Moment hierarchy for the mixed-field Ising antiferromagnet on a partly bond-decorated square-kagome lattice, J = (1, 0.6), g = 0.6, h = 1

Spins 1/2 with Pauli matrices X, Y, Z sit on the infinite square-kagome lattice with an extra site on each bond of one kind. Its 2D cell has ten sites (A1, A2, B1 to B4, C1 to C4), and B3(0,−1) is B3 shifted by (0,−1) cells. Each cell's 16 bonds form two symmetry classes:
class 1, J₁ = 1: A1–B1, A1–B2, A1–B3(0,−1), A1–B4(0,−1), A2–B1(−1,0), A2–B2, A2–B3(−1,0), A2–B4 (original bonds, making a connected net)
class 2, J₂ = 0.6: B1–C1, B1–C2, B2–C2, B2–C4, B3–C1, B3–C3, B4–C3, B4–C4 (making octagons)
H = Σ J ZᵢZⱼ − h Σ Xᵢ − g Σ Zᵢ counts each bond once, with g = 0.6 and h = 1. Bound the ground-state energy per site, e.

Bounds and proved ranges are rounded outwards (lower ends down, upper ends up). Gaps and percentages come from the printed numbers.

Let z₁, z₂ be the means of ⟨ZZ⟩ over each class, x(A), x(B), x(C) those of ⟨X⟩ over each letter's sites and m(A), m(B), m(C) those of ⟨Z⟩ over each letter's sites. Then e = 0.8 z₁ + 0.48 z₂ − 0.2 x(A) − 0.4 x(B) − 0.4 x(C) − 0.12 m(A) − 0.24 m(B) − 0.24 m(C). Squares give a first bound. Products are symmetrized, so that anticommuting strings cancel, and a string outside H is bounded by ±1.
Call A1 site 0 and B1, B2, B3(0,−1), B4(0,−1) sites 1 to 4, with T₁ = Z₀Z₁+Z₀Z₂+Z₀Z₃+Z₀Z₄, T₂ = X₀ and T₃ = Z₀. For V = −1.87 − 0.31 T₁ + T₂ + 0.55 T₃,
  0 ≤ V² = 3.4969 + 1.1594 T₁ − 3.74 T₂ − 2.057 T₃ + 0.0961 T₁² − 0.62 T₁T₂ − 0.341 T₁T₃ + T₂² + 1.1 T₂T₃ + 0.3025 T₃².
On average T₁ = 4z₁, T₂ = x(A), T₃ = m(A), T₁² ≤ 16, T₁T₂ = 0, T₁T₃ = 4m(B), T₂² = 1, T₂T₃ = 0 and T₃² = 1, so 4.6376 z₁ − 3.74 x(A) − 2.057 m(A) − 1.364 m(B) ≥ −6.337.
Call B1 site 0 and A1, A2(1,0), C1, C2 sites 1 to 4, with T₁ = Z₀Z₁+Z₀Z₂, T₂ = Z₀Z₃+Z₀Z₄, T₃ = X₀ and T₄ = Z₀. For V = −1.69 − 0.69 T₁ + T₃ + 0.03 T₄,
  0 ≤ V² = 2.8561 + 2.3322 T₁ − 3.38 T₃ − 0.1014 T₄ + 0.4761 T₁² − 1.38 T₁T₃ − 0.0414 T₁T₄ + T₃² + 0.06 T₃T₄ + 0.0009 T₄².
On average T₁ = 2z₁, T₃ = x(B), T₄ = m(B), T₁² ≤ 4, T₁T₃ = 0, T₁T₄ = 2m(A), T₃² = 1, T₃T₄ = 0 and T₄² = 1, so 4.6644 z₁ − 3.38 x(B) − 0.0828 m(A) − 0.1014 m(B) ≥ −5.7614.
Call C1 site 0 and B1, B3 sites 1 to 2, with T₁ = Z₀Z₁+Z₀Z₂, T₂ = X₀ and T₃ = Z₀. For V = −1.87 − 0.6 T₁ + T₂ + 0.6 T₃,
  0 ≤ V² = 3.4969 + 2.244 T₁ − 3.74 T₂ − 2.244 T₃ + 0.36 T₁² − 1.2 T₁T₂ − 0.72 T₁T₃ + T₂² + 1.2 T₂T₃ + 0.36 T₃².
On average T₁ = 2z₂, T₂ = x(C), T₃ = m(C), T₁² ≤ 4, T₁T₂ = 0, T₁T₃ = 2m(B), T₂² = 1, T₂T₃ = 0 and T₃² = 1, so 4.488 z₂ − 3.74 x(C) − 1.44 m(B) − 2.244 m(C) ≥ −6.2969.
Multiplying by 0.05348, 0.1183 and 0.107 and adding gives e ≥ −1.69425 + R, with the remainder R = 0.00019 z₁ − 0.00022 z₂ + 0.00002 x(A) − 0.00015 x(B) + 0.00018 x(C) − 0.0002 m(A) − 0.00098 m(B) + 0.00011 m(C) (rounded away from zero). Since z₁ ≥ −1, z₂ ≤ 1, x(A) ≥ −1, x(B) ≤ 1, x(C) ≥ −1, m(A) ≤ 1, m(B) ≤ 1 and m(C) ≥ −1, R ≥ −0.00205. So e ≥ −1.6963.

Any state bounds e from above. These repeat a unit along the given cell vectors, perhaps with commuting or disjoint gates on top, so that interval arithmetic can evaluate them on the infinite lattice.
optimized unit | repeated by | e ≤
ten unentangled spins | (1,0) (0,1) | −1.6053
ten spins with 16 commuting gates exp(−iθSᶻSᶻ), one a bond, in local axes | (1,0) (0,1) | −1.6075
one 10-site cluster | (1,0) (0,1) | −1.6069
one 16-site and four 1-site clusters joined by four 4-site gates | (1,1) (1,−1) | −1.6074

The matrix ⟨P†Q⟩ over any list of operators is positive semidefinite in every state. A ground state averaged over symmetries keeps its energy, so entries can be equated under translations and 8 point operations, and many vanish or coincide by spin symmetries and time reversal. Optimizing over the remaining entries, or moments, is a semidefinite program, whose dual certificate is verified in interval arithmetic. Lists are centred on A1, B1 and C1, with 1 included, and reach is the sum of an operator's sites' distances from the centre, in bonds. For example, with A1, B1, B2, B3(0,−1) as sites 0 to 3, the matrix's real part includes
P \ Q | Z₀ | Z₁ | Z₂ | Z₃ | iY₀
Z₀ | 1 | z₁ | z₁ | z₁ | x(A)
Z₁ | z₁ | 1 | ⟨Z₁Z₂⟩ | ⟨Z₁Z₃⟩ | 0
Z₂ | z₁ | ⟨Z₁Z₂⟩ | 1 | ⟨Z₂Z₃⟩ | 0
Z₃ | z₁ | ⟨Z₁Z₃⟩ | ⟨Z₂Z₃⟩ | 1 | 0
iY₀ | x(A) | 0 | 0 | 0 | 1

rung | operators added (how many at each centre) | moments | e ≥ | relative gap to −1.6075 | seconds
1 | X, Y, Z to reach 1 (15+15+9); H's own bond strings to reach 1 (4+4+2) | 64 | −1.6129 | 0.34% | <0.1
2 | X, Y, Z to reach 3 (81+75+48); H's own bond strings to reach 3 (16+12+8) | 575 | −1.6097 | 0.14% | 0.3
3 | other Pauli strings on bonds to reach 1 (32+32+16) | 1308 | −1.6078 | 0.019% | 1
4 | X, Y, Z to reach 4 (147+123+99); H's own bond strings to reach 5 (32+28+18); other Pauli strings on bonds to reach 3 (128+96+64) | 4382 | −1.6077 | 0.012% | 29

Starting from rung 3's −1.6078, each group of operators is either dropped or extended by one shell, and the extensions' gains were used to choose rung 4:
operators | e ≥ if dropped | next reach (how many) | moments | e ≥ if extended
X, Y, Z | −1.6098 | 4 (147+123+99) | 2155 | −1.6078
H's own bond strings | −1.6079 | 5 (32+28+18) | 1645 | −1.6078
other Pauli strings on bonds | −1.6097 | 3 (128+96+64) | 2936 | −1.6077

Rung 4 raises the −1.6963 worked out above to −1.6077, with a separate certificate that isn't printed. So −1.6077 ≤ e ≤ −1.6075. Diagonalizing 10 sites with periods (1,0) (0,1) gives an uncertified −1.6077. Minimizing and maximizing a mean under rung 3 and e ≤ −1.6075 bounds it too.
symmetry-averaged mean | rung 4, uncertified | best trial state | proved range
z₁ | −0.891 | −0.892 | −0.902 to −0.880
z₂ | −0.793 | −0.793 | −0.807 to −0.778
x(A) | 0.235 | 0.234 | not run
x(B) | 0.398 | 0.397 | not run
x(C) | 0.513 | 0.512 | not run
m(A) | 0.971 | 0.972 | not run
m(B) | −0.915 | −0.916 | not run
m(C) | 0.857 | 0.857 | 0.841 to 0.870
ZZ on A1–C2 (2 steps) | 0.833 | not run | 0.817 to 0.847
ZZ on A1–C1 (2 steps) | 0.833 | not run | 0.817 to 0.846
ZZ on A1–B3 (3 steps) | −0.889 | not run | −0.900 to −0.876
ZZ on A1–B1(−1,0) (3 steps) | −0.889 | not run | not run
ZZ on A1–C3 (4 steps) | 0.832 | not run | not run

At other values of h, rung 3 and a state with commuting gates, its repeating unit and angles chosen afresh for each row, give these bounds, beside some of the rung's uncertified means:
h | e ≥ | e ≤ | relative gap | x(A) | x(B) | x(C) | ZZ on A1–C2
0.25 | −1.4132 | −1.4130 | 0.014% | 0.05 | 0.10 | 0.14 | 0.99
0.5 | −1.4524 | −1.4522 | 0.014% | 0.11 | 0.19 | 0.27 | 0.96
0.75 | −1.5174 | −1.5172 | 0.013% | 0.17 | 0.30 | 0.40 | 0.90
1.25 | −1.7232 | −1.7223 | 0.052% | 0.31 | 0.50 | 0.62 | 0.74
1.5 | −1.8636 | −1.8609 | 0.15% | 0.41 | 0.61 | 0.71 | 0.63
2 | −2.2190 | −2.2060 | 0.59% | 0.67 | 0.81 | 0.87 | 0.35